Binary alloy on the bcc lattice, with V₁, V₂, V₃ and Y

The infinite bcc lattice consists of the integer points (x, y, z) with all three coordinates even or all odd, with metric R² = x² + y² + z². Each site has an occupation n = 0 or 1, and H = Σ V nᵢnⱼ + Σ Y nᵢnⱼnₖnₗ, counting each pair once, with couplings labelled by symmetry class. A solute atom has n = 1, and a host atom n = 0. Y acts on every image of the tetrahedron (0,0,0), (2,0,0), (1,−1,1), (1,1,1) (6 per site).

class | R² | example | pairs per site
1 | 3 | (0,0,0) to (1,1,1) | 4
2 | 4 | (0,0,0) to (2,0,0) | 3
3 | 8 | (0,0,0) to (2,2,0) | 6

Bound the least energy per site E₀ at each concentration θ from 0 to 1/2, for (V₁, V₂, V₃, Y) = (−4, 2, 1, 1).

With spatial averages θ = ⟨n⟩, P = ⟨nᵢnⱼ⟩ and U = ⟨nᵢnⱼnₖnₗ⟩, the energy per site is E = 4V₁P₁ + 3V₂P₂ + 6V₃P₃ + 6YU. An inequality that holds in every state of a small cluster can be averaged over all the cluster's symmetry images. That makes it a linear constraint on these moments in any configuration, periodic or not. Below, a, b, c, … are the values on a cluster's sites, in order, and brackets give the classes of their pairs. Coexisting domains of two structures attain the chord between their points (θ, E). Kanamori's method proves a chord to be E₀ by writing E minus the chord as a sum of nonnegative terms.

For (−4, 2, 1, 1), E = −16P₁ + 6P₂ + 6P₃ + 6U. A search of periodic cells suggests these structures, with moments (θ, P₁, P₂, P₃, U):
I: the pure host; (0, 0, 0, 0, 0); E = 0
II: solute atoms only where x − z ≡ 0 mod 3 (3-site cell, space group Fmmm); (1/3, 1/6, 1/9, 1/18, 0); E = −5/3
III: solute atoms only where x − z ≡ 0 mod 4 (2-site cell, space group Cmmm); (1/2, 1/4, 1/6, 1/6, 0); E = −2

On the tetrahedron a (2,0,0), b (0,2,0), c (1,1,1), d (0,0,2) [ac, bc, cd in class 1; ab, ad, bd in 3], the integer N = a+b−c+d has ⟨N⟩ = 2θ and ⟨N²⟩ = 4θ − 6P₁ + 6P₃, so N(N−1) ≥ 0 gives L₁ = θ − 3P₁ + 3P₃ ≥ 0.
On the octahedron a (1,1,−1), b (0,0,0), c (2,0,0), d (0,2,0), e (2,2,0), f (1,1,1) [ab, ac, ad, ae, bf, cf, df, ef in 1; af, bc, bd, ce, de in 2; be, cd in 3], N = b+c+d+e−a−f has ⟨N⟩ = 2θ and ⟨N²⟩ = 6θ − 16P₁ + 10P₂ + 4P₃, so N(N−1) ≥ 0 gives L₂ = 2θ − 8P₁ + 5P₂ + 2P₃ ≥ 0.
On the octahedron a (1,1,−1), b (0,0,0), c (2,0,0), d (0,2,0), e (2,2,0), f (1,1,1), add these lines, whose means follow the arrows:
  3(a + f) → 6θ
  −2(ab + ac + ad + ae + bf + cf + df + ef) → −16P₁
  af + bc + bd + ce + de → 5P₂
  be + cd → 2P₃
  abcf + abdf + acef + adef → 4U
Over 2⁶ states the least sum is 0, so L₃ = 6θ − 16P₁ + 5P₂ + 2P₃ + 4U ≥ 0.
Chord I–II is exact, as E + 5θ = (6/5)L₁ + (17/20)L₂ + (7/20)L₃ + (23/5)U ≥ 0.
On the centred tetrahedron a (0,0,0), b (2,2,0), c (1,1,1), d (2,0,2), e (0,2,2) [ac, bc, cd, ce in 1; ab, ad, ae, bd, be, de in 3], N = a+b−c+d+e has ⟨N⟩ = 3θ and ⟨N²⟩ = 5θ − 8P₁ + 12P₃, so (N−1)(N−2) ≥ 0 gives L₄ = 1 − 2θ − 4P₁ + 6P₃ ≥ 0.
On a (0,−2,0), b (−2,0,0), c (0,0,0), d (2,0,0), e (0,2,0), f (−1,−1,1), g (1,−1,1), k (−1,1,1), l (1,1,1), m (0,0,2), add:
  c + f + g + k + l + m − (a + b + d + e) → 2θ
  −(af + ag + bf + bk + dg + dl + ek + el) − 2(fm + gm + km + lm) − 3(cf + cg + ck + cl) → −28P₁
  3cm + 2(ac + bc + cd + ce) + fg + fk + gl + kl → 15P₂
  ab + ad + am + be + bm + de + dm + em + fl + gk → 10P₃
  acfg + bcfk + cdgl + cekl + cfgm + cfkm + cglm + cklm → 8U
Over 2¹⁰ states the least sum is −2, so L₅ = 2 + 2θ − 28P₁ + 15P₂ + 10P₃ + 8U ≥ 0.
On the sites of L₅, add:
  10c + 2(f + g + k + l + m) − 2(a + b + d + e) → 12θ
  −2(af + ag + bf + bk + dg + dl + ek + el) − 4(fm + gm + km + lm) − 8(cf + cg + ck + cl) → −64P₁
  2(ac + bc + cd + ce + cm + fg + fk + gl + kl) → 18P₂
  2(ab + ad + am + be + bm + de + dm + em + fl + gk) → 20P₃
  4(acfg + bcfk + cdgl + cekl) + 3(cfgm + cfkm + cglm + cklm) → 28U
Over 2¹⁰ states the least sum is −4, so L₆ = 2 + 6θ − 32P₁ + 9P₂ + 10P₃ + 14U ≥ 0.
Chord II–III is not proved: E − (−2θ − 23/21) = (1/7)L₃ + (5/21)L₄ + (5/21)L₅ + (4/21)L₆ + (6/7)U ≥ 0 falls 2/21 short, at moments (37/84, 19/84, 1/7, 11/84, 0) for which no structure was found.

The formation energies E − 2θ are −7/3 (II) and −3 (III). A linear program at fixed θ also bounds E₀, starting from the range that the one-site moment leaves each term alone (Fréchet's inequalities). The table gives its bound at the θ of II and III as larger clusters are admitted, and the worst gap there, relative to the 11/8 by which III beats a random arrangement with the same θ, which has E = −5/8.

θ | 1/3 | 1/2 | gap
each term alone (Fréchet) | −16/3 | −8 | 436%
plus L on ≤ 4 sites | −4 | −6 | 291%
plus L on ≤ 5 sites | −4 | −6 | 291%
plus L on ≤ 6 sites | −5/3 | −11/5 | 15%
plus L on ≤ 10 sites | −5/3 | −98/47 | 6.2%

The searches whose results were kept took 0.5 s, with candidate clusters and inequalities already listed.